Stark shift of chlorine nitrate at 50 kV/cm

Treat chlorine nitrate (SMILES O=[N+]([O-])OCl), with the dihedral Cl–O–N–O near 0°, as a rigid rotor with principal axes a, b and c, ignoring nuclear spin and any torsion or inversion (whose tunnelling can average away a component of a real dipole). Its calculated dipole (B3LYP/def2-SVPD) is 1.07 D along the a axis and 0.29 D along the b axis. With no angular momentum about the field, a state is a function of the field's direction n = (x, y, z) in the frame (a, b, c). In GHz, with its rounded rotational constants, a coupling of 0.5034 per D·kV/cm and L = −i n×∇ on the unit sphere,

H = 12.2 L_x² + 2.71 L_y² + 2.22 L_z² − 26.9x − 7.3y.

Bound its lowest eigenvalue E, and how well 50 kV/cm orients the dipole. All claims are about this model, not about experiment.

Bounds, including derived ones and any figure marked "at least", are rounded outwards (lower ones down, upper ones up), and the field term's minimum is rounded down. Gaps and percentages come from the printed bounds.

The field term alone gives E ≥ −27.8730. To use the kinetic energy, take Barta's bound E ≥ min Hψ/ψ with ψ = exp(k·n). The linear part of this local energy is (4.93k_x − 26.9)x + (14.42k_y − 7.3)y, when k_z = 0, and the rest is −12.2(n×k)_x² − 2.71(n×k)_y² − 2.22(n×k)_z². Cancelling the linear part, with k ≈ (5.46, 0.506, 0), proves E ≥ −83.9, worse than before. The better choice k = (1.9, 0.3, 0) has

Hψ/ψ ≈ −17.533x − 2.974y − 0.2x² + 2.531xy − 8.014y² − 10.881z².

Add 10.89(x² + y² + z² − 1), which is zero, and complete the squares:

10.69(x + 0.1184y − 0.8201)² + 2.726(y − 0.1648)² + 0.0089z² − 18.153.

Done in exact fractions, this gives E ≥ −18.16.

From above, k = (2.3, 0.34, 0) has |⟨n⟩| = coth 2|k| − 1/(2|k|) = 0.7851286, with |k| = 2.324995, and energy (0.7851286/2.324995)(2.465·2.3² + 7.21·0.34² − 26.9·2.3 − 7.3·0.34). Hence E ≤ −17.046.

For a convergent ladder, keep the spherical harmonics up to J, and within the rest replace the field term by its minimum, about −27.8730. That lowers H and leaves only shell J + 1 coupled; higher shells lie above 2.22(J + 2)(J + 3) − 27.8730. At J = 0 the coupled levels solve E = −26.9²/[3(−22.94 − E)] − 7.3²/[3(−13.45 − E)], the rest of shell 1 lies at −12.96, and the bound is the least of all these.

J | lower | Ritz (upper) | gap/|E| | time
0 | −31 | 0 | 181% | 4 ms
1 | −24 | −13 | 64% | 5 ms
2 | −17.9 | −16.6 | 7.6% | 6 ms
3 | −17.113 | −17.057 | 0.33% | 6 ms
4 | −17.0898 | −17.0882 | 0.0094% | 10 ms
5 | −17.089292 | −17.089268 | 0.00014% | 8 ms
6 | −17.089287 | −17.089286 | 5.9×10⁻⁶% | 10 ms

So the exponentials miss E by 6.3% from below and 0.25% from above, and the ladder passes them at J = 2 and J = 3. Second-order perturbation theory, −(26.9²/4.93 + 7.3²/14.42)/3 = −50.2, is too low by at least 33. Harmonic libration about the field, with quanta 11.12 and 13.69, gives half their sum less 27.8730, or −15.47, too high by at least 1.6. Taken alone, the dipole along a gives [−16.659, −16.658] and the dipole along b gives [−1.1719, −1.1718]; their sum is too low by at least 0.74.

E is concave in the field, and its slope against the relative field is −√(26.9² + 7.3²)⟨cos⟩, for the angle between dipole and field. At 49.5 and 50.5 kV/cm it is at least −16.87241 and −17.30648, against at most −17.08928 midway. So (−16.87241 + 17.08928)/0.01 ≤ √(26.9² + 7.3²)⟨cos⟩ ≤ (−17.08928 + 17.30648)/0.01, and for chlorine nitrate ⟨cos⟩ lies in [0.7780, 0.7793]. The last Ritz state has ⟨n⟩ = (0.775, 0.118, 0), uncertified, for a dipole along (0.965, 0.262, 0). The next eigenvalue of this H, 4.93 above E without a field, lies in [1.038080, 1.038096] by the last row's matrices, which is 18.1273 to 18.1274 above it.

Gaps and ratios use the printed bounds unless stated. Intermediate decimals and uncertified values are each rounded from full precision. The comparisons with E use the table's best bounds, which are tighter than the worked exponentials'.